The one-dimensional soft-Coulomb model of [H–H–He–H–H]²⁺

Four electrons on a continuous line repel by w(r) = 1/√(r² + 1), in atomic units. Fixed nuclei of charges 1, 1, 2, 1 and 1 at x = −3, −1.5, 0, 1.5 and 3 attract each with v(x) = −1/√((x + 3)² + 1) − 1/√((x + 1.5)² + 1) − 2/√(x² + 1) − 1/√((x − 1.5)² + 1) − 1/√((x − 3)² + 1). E is the lowest singlet. Nuclear repulsion is not included.

Bounds, including those on v and orbital energies, are rounded outwards (lower ones down, upper ones up). Gaps come from the printed numbers.

Cutting the line at ±9 with Neumann conditions can only lower E, and v ≥ −0.696 outside. With one, two, three or four electrons out there, their repulsion dropped and the rest bounded as below, the energy is at least −7.822 − 0.696 = −8.518, −5.997 − 2 × 0.696 = −7.389, −3.343 − 3 × 0.696 = −5.431 or −4 × 0.696 = −2.784. So a lower bound for |x| < 9 holds on the whole line, up to −8.518.

At the nuclei, v(0) = −1/√10 − 1/√3.25 − 2 − 1/√3.25 − 1/√10 = −3.742, v(1.5) = −1/√21.25 − 1/√10 − 2/√3.25 − 1 − 1/√3.25 = −3.197 and v(3) = −1/√37 − 1/√21.25 − 2/√10 − 1/√3.25 − 1 = −2.568. Inside the cuts, orbitals 1 to 5 have energies of at least −3.343, −2.766, −2.345, −1.917, −1.518. Dropping w gives E ≥ −2 × 3.343 − 2 × 2.766 = −12.218.

A preliminary trial state gives E ≤ −9.16. Bazley's inequality w ≥ P[P(w + c)⁻¹P]⁻¹P − c holds for any projection P and shift c > 0. If P keeps the orbital products with energy under the cutoff −9.16 + 6c, all others stay at or above −9.16, and a finite matrix gives the bound. Projected singly, the pairs in the orbitals (1,1,2,2), even or odd under exchange, would trade means for harmonic means:
pair | number | ⟨w⟩ | 1/⟨1/(w + 0.1)⟩ − 0.1
(1,1) even | 1 | 0.728 | 0.664
(1,2) odd | 3 | 0.570 − 0.111 ≈ 0.459 | 0.416
(1,2) even | 1 | 0.570 + 0.111 ≈ 0.681 | 0.608
(2,2) even | 1 | 0.551 | 0.439
First order is about −12.218 + 0.728 + 3 × 0.459 + 0.681 + 0.551 ≈ −8.881. The cutoff −8.56 keeps 112 singlets and gives −9.178. The best trial state's main configurations in the first eight orbitals have these uncertified weights.
orbitals | energy | in that matrix's lowest state | in the best trial state
(1,1,2,2) | −2 × 3.343 − 2 × 2.766 = −12.218 | 0.6891 | 0.6849
(1,1,2,4) | −2 × 3.343 − 2.766 − 1.917 = −11.369 | 0.1797 | 0.1810
(1,2,2,3) | −3.343 − 2 × 2.766 − 2.345 = −11.220 | 0.0696 | 0.0710
(1,1,3,3) | −2 × 3.343 − 2 × 2.345 = −11.376 | 0.0444 | 0.0444
(1,1,4,4) | −2 × 3.343 − 2 × 1.917 = −10.520 | 0.0044 | 0.0045
(1,1,3,5) | −2 × 3.343 − 2.345 − 1.518 = −10.549 | 0.0036 | 0.0036
(1,2,3,4) | −3.343 − 2.766 − 2.345 − 1.917 = −10.371 | 0.0026 | 0.0027
all others | – | 0.0066 | 0.0079

Rayleigh–Ritz with walls at ±9 gives upper bounds, and gaps are relative to w's effect, 3.05.
c | cutoff | Neumann states | lower | upper | gap | time
0.1 | −8.56 | 112 | −9.1780 | −9.1683 | 0.32% | 70 ms
0.3 | −7.36 | 315 | −9.1724 | −9.1691 | 0.11% | 0.11 s
0.7 | −4.96 | 1377 | −9.17021 | −9.16954 | 0.022% | 1.3 s
So −9.17021 ≤ E ≤ −9.16954. Removing electrons in turn (the least spin is lowest, by Lieb–Mattis) leaves [H–H–He–H–H]³⁺ in [−7.82102, −7.82067], costing 1.34852 to 1.34954, then [H–H–He–H–H]⁴⁺ in [−5.99640, −5.99639], costing 1.82427 to 1.82463, then [H–H–He–H–H]⁵⁺ in [−3.34214, −3.34213], costing 2.65425 to 2.65427.

Moving the five nuclei gives:
spacings | nuclear repulsion | that plus E
0.5, 0.5, 0.5, 0.5 | 6w(0.5) + 5w(1) + 2w(1.5) + w(2) = 10.4587 | [−1.4722, −1.4703]
1, 1, 1, 1 | 6w(1) + 5w(2) + 2w(3) + w(4) = 7.3537 | [−3.1287, −3.1265]
1.5, 1.5, 1.5, 1.5 | 6w(1.5) + 5w(3) + 2w(4.5) + w(6) = 5.5075999 | [−3.66262, −3.66194]
2, 2, 2, 2 | 6w(2) + 5w(4) + 2w(6) + w(8) = 4.3488 | [−3.8083, −3.8057]
3, 3, 3, 3 | 6w(3) + 5w(6) + 2w(9) + w(12) = 3.0233 | [−3.7958, −3.7902]
So along this path the total has a local minimum between (1.5, 1.5, 1.5, 1.5) and (3, 3, 3, 3).